The spin of six strongly repelling electrons on a seven-site cluster with 13 bonds

The seven sites have one orbital each, and the 13 bonds are 1–2–…–7, 1–7, 2–4, 2–6, 2–7, 3–6, 3–7 and 4–7. The Hamiltonian is H = −t Σ hᵢⱼ + U Σ nᵢ↑nᵢ↓, where hᵢⱼ = Σσ (c†ᵢσ cⱼσ + h.c.) hops along a bond. Here t = −1, so energies are in units of |t|.

This finite Hubbard model holds six electrons, and E(S) is its lowest energy with total spin S. Which spin does the ground state have at large U, and from which U on can that be proved?

Each U that suffices for the proof is rounded up, as are bounds marked ≤, and any U up to which a trial state wins is rounded down. Ratios and percentages come from the printed numbers.

The one-electron levels are −2.426230, −1.453186, −1, 0 (twice), 0.843257 and 4.036159. The fully polarized state fills the lowest six, for an energy of −4.0362 at any U. There is one hole, and the product of the matrix elements −t is positive around every loop, so Nagaoka's theorem puts that state among the lowest at U = ∞. Let T be the hopping, P project on states with no doubly occupied site, and Q = 1 − P. At U = ∞ only PTP is left.

S | multiplets in P | in Q | lowest of T | lowest of PTP
0 | 35 | 455 | −9.7588 | −3.3448
1 | 63 | 525 | −8.7588 | −3.8287
2 | 35 | 105 | −7.3056 | −3.9644
3 | 7 | 0 | −4.0362 | −4.0362

The septet wins at U = ∞, and since that state feels no repulsion, its energy E* ≈ −4.0362 is an upper bound at every U. For another spin, let γ be the height of PTP above E*, and κ the depth of T below E*, so that Q(H − E*)Q ≥ U − κ. With B = QTP, the Schur complement shows that this spin lies above E* once U > κ + ‖B(PTP − E*)⁻¹B†‖, and more crudely once U > κ + ‖B‖²/γ. For S = 2 the crude value is about 3.2694 + 17.42/0.0718. Keeping all of QHQ gives the exact U at which the spin passes E*. Each value is rounded up and verified (0.4 s in all), and covers every larger U.

S | κ | γ | ‖B‖² | U that suffices: crude | with the resolvent | with all of QHQ
0 | 5.7226 | 0.6914 | 26.52 | 44.1 | 21.7 | 14.3
1 | 4.7226 | 0.2075 | 23.81 | 120 | 46.5 | 40.6
2 | 3.2694 | 0.0718 | 17.42 | 246 | 59.9 | 55.7

So the ground state is a septet for every U ≥ 55.7. The crude test asks for 4.4 times that, and the resolvent for 1.08 times. Trial states show where full polarization fails. Moving the top electron to the lowest orbital with its spin reversed gains 3.2695, and costs U times the double occupancy Σ⟨nᵢ↑⟩⟨nᵢ↓⟩ = 0.6208×0.0756 + 2×0.7232×0.1113 + 0.8172×0.0198 + 2×0.7802×0.2545 + 0.5551×0.1729 ≈ 0.717. A Gutzwiller factor g on the doubly occupied amplitudes trades one for the other.

g | ⟨T⟩ − E* ≤ | double occupancy ≤ | beats E* for U <
1 | −3.2694 | 0.71729 | 4.55
0.7 | −3.0917 | 0.55421 | 5.57
0.5 | −2.5919 | 0.38811 | 6.67
0.3 | −1.5025 | 0.18590 | 8.08
0.2 | −0.6959 | 0.09214 | 7.55
0.1 | 0.2295 | 0.02475 | never

The best state with one reversed spin beats E* up to U = 55.6. The threshold for full polarization therefore lies between 55.6 and 55.7. The table's best Gutzwiller state gets to 15% of the latter. Uncertified values of E(S) − E*, for the spins that depend on U, are:

U | S = 0 | S = 1 | S = 2
2 | −2.990 | −2.882 | −2.033
5 | −1.396 | −1.446 | −1.005
10 | −0.377 | −0.644 | −0.446
20 | 0.195 | −0.216 | −0.163
50 | 0.489 | 0.040 | −0.009
100 | 0.589 | 0.124 | 0.034
200 | 0.640 | 0.166 | 0.053

Other electron numbers N < 7 go the same way.

N | E* | other S | κ | γ | ‖B‖² | U with the resolvent | with all of QHQ
2 | −3.9960 (S = 0) | 1 | −0.1166 | 0.1166 | 0.00 | 0 | 0
3 | −5.1362 (S = 1/2) | 3/2 | −0.2568 | 0.2568 | 0.00 | 0 | 0
4 | −5.5274 (S = 1) | 0 | 2.2314 | 0.1894 | 21.99 | 37.7 | 32.8
4 | the same | 2 | −0.6480 | 0.6480 | 0.00 | 0 | 0
5 | −5.0538 (S = 3/2) | 1/2 | 3.7050 | 0.1764 | 24.06 | 59.3 | 53.6
5 | the same | 5/2 | −0.1744 | 0.1744 | 0.00 | 0 | 0